A particle in a wavy disc with the harmonics 2, 3 and 6

A hard wall follows (1.25ρ cos t, ρ sin t), with ρ = 1 − 0.1 cos 2t + 0.1 cos 3t + 0.02 cos 6t. Bound the lowest eigenvalue λ of the continuum −∇² inside.

Bounds, including those on the sums u and v, are rounded outwards (lower ones down, upper ones up). Percentages come from the printed bounds.

The area is 1.26275π, so Faber–Krahn gives λ ≥ 4.579. In polar coordinates, these two sums solve −∇²ψ = k²ψ exactly, for k = 2.15 and 2.21:

u = J₀(2.15r) − 0.02 J₁(2.15r) cos θ + 0.02 J₂(2.15r) cos 2θ + 0.58 J₃(2.15r) cos 3θ − 0.29 J₄(2.15r) cos 4θ + 1.4 J₅(2.15r) cos 5θ + 1.3 J₆(2.15r) cos 6θ
v = J₀(2.21r) − 0.03 J₁(2.21r) cos θ + 0.03 J₂(2.21r) cos 2θ + 0.54 J₃(2.21r) cos 3θ − 0.15 J₄(2.21r) cos 4θ + 1.1 J₅(2.21r) cos 5θ + 1.3 J₆(2.21r) cos 6θ

Along the part of the wall that symmetry doesn't repeat, with each term rounded to three decimals and left out if that gives zero:

t | r, θ | u on the wall | v on the wall
0° | 1.275, 0.0° | −0.160 − 0.009 + 0.009 + 0.152 − 0.029 + 0.041 + 0.009 = 0.013 | −0.192 − 0.012 + 0.014 + 0.149 − 0.016 + 0.036 + 0.011 = −0.010
15° | 1.215, 12.1° | −0.103 − 0.009 + 0.008 + 0.111 − 0.016 + 0.016 + 0.002 = 0.009 | −0.136 − 0.013 + 0.013 + 0.109 − 0.009 + 0.014 + 0.002 = −0.020
30° | 1.109, 24.8° | 0.011 − 0.010 + 0.006 + 0.031 + 0.003 − 0.012 − 0.004 = 0.025 | −0.024 − 0.014 + 0.009 + 0.030 + 0.002 − 0.011 − 0.004 = −0.012
45° | 1.052, 38.7° | 0.076 − 0.009 + 0.002 − 0.044 + 0.014 − 0.017 − 0.002 = 0.020 | 0.042 − 0.013 + 0.003 − 0.044 + 0.008 − 0.015 − 0.002 = −0.021
60° | 1.036, 54.2° | 0.095 − 0.006 − 0.003 − 0.092 + 0.012 + 0.002 = 0.008 | 0.061 − 0.010 − 0.004 − 0.092 + 0.007 + 0.003 = −0.035
75° | 1.035, 71.5° | 0.097 − 0.004 − 0.006 − 0.080 − 0.004 + 0.016 + 0.001 = 0.020 | 0.063 − 0.005 − 0.010 − 0.079 − 0.002 + 0.014 + 0.001 = −0.018
90° | 1.080, 90.0° | 0.044 − 0.008 − 0.017 − 0.004 = 0.015 | 0.009 − 0.013 − 0.009 − 0.004 = −0.017
105° | 1.179, 108.5° | −0.065 + 0.003 − 0.007 + 0.107 − 0.006 − 0.029 + 0.002 = 0.005 | −0.099 + 0.004 − 0.011 + 0.105 − 0.003 − 0.026 + 0.002 = −0.028
120° | 1.250, 125.8° | −0.136 + 0.005 − 0.003 + 0.139 + 0.022 − 0.001 + 0.007 = 0.033 | −0.169 + 0.007 − 0.004 + 0.137 + 0.012 − 0.001 + 0.008 = −0.010
135° | 1.212, 141.3° | −0.099 + 0.007 + 0.002 + 0.060 + 0.022 + 0.032 − 0.004 = 0.020 | −0.133 + 0.010 + 0.003 + 0.059 + 0.013 + 0.028 − 0.005 = −0.025
150° | 1.109, 155.2° | 0.011 + 0.010 + 0.006 − 0.031 + 0.003 + 0.012 − 0.004 = 0.007 | −0.024 + 0.014 + 0.009 − 0.030 + 0.002 + 0.011 − 0.004 = −0.022
165° | 1.041, 167.9° | 0.090 + 0.011 + 0.007 − 0.079 − 0.010 − 0.008 + 0.001 = 0.012 | 0.056 + 0.016 + 0.011 − 0.078 − 0.006 − 0.007 + 0.001 = −0.007
180° | 1.025, 180.0° | 0.108 + 0.011 + 0.008 − 0.095 − 0.014 − 0.015 + 0.003 = 0.006 | 0.074 + 0.016 + 0.012 − 0.094 − 0.008 − 0.014 + 0.003 = −0.011

A fine grid with a bound on the second derivative proves u ≥ 0.0026 and v ≤ −0.0069 on the whole wall. As v(0) = 1, a nodal domain of v lies inside, so λ ≤ 2.21² = 4.8841. If u were negative somewhere inside, that nodal domain would have the level 2.15², and so by Faber–Krahn an area of at least 1.251π. For r ≤ 0.15, |Jₘ(x)| ≤ (x/2)ᵐ/m! gives u ≥ J₀(0.3225) − 0.004 > 0. The remaining area 1.24025π is too small. So u is positive, and by Barta λ ≥ 2.15² = 4.6225. Linear programs for the coefficients, which must leave a margin for the gaps in the grid, give:

highest order | lower | upper | gap/upper | time
0 | 3.55 | 5.51 | 36% | 0.1 s
1 | 3.63 | 5.46 | 34% | 0.2 s
2 | 3.72 | 5.45 | 32% | 0.2 s
4 | 4.55 | 4.88 | 6.8% | 0.3 s
7 | 4.707 | 4.765 | 1.2% | 0.5 s
11 | 4.726 | 4.746 | 0.42% | 0.8 s
17 | 4.7326 | 4.7395 | 0.15% | 1.0 s

The best lower bound, 4.7326, beats Faber–Krahn by 3.4%.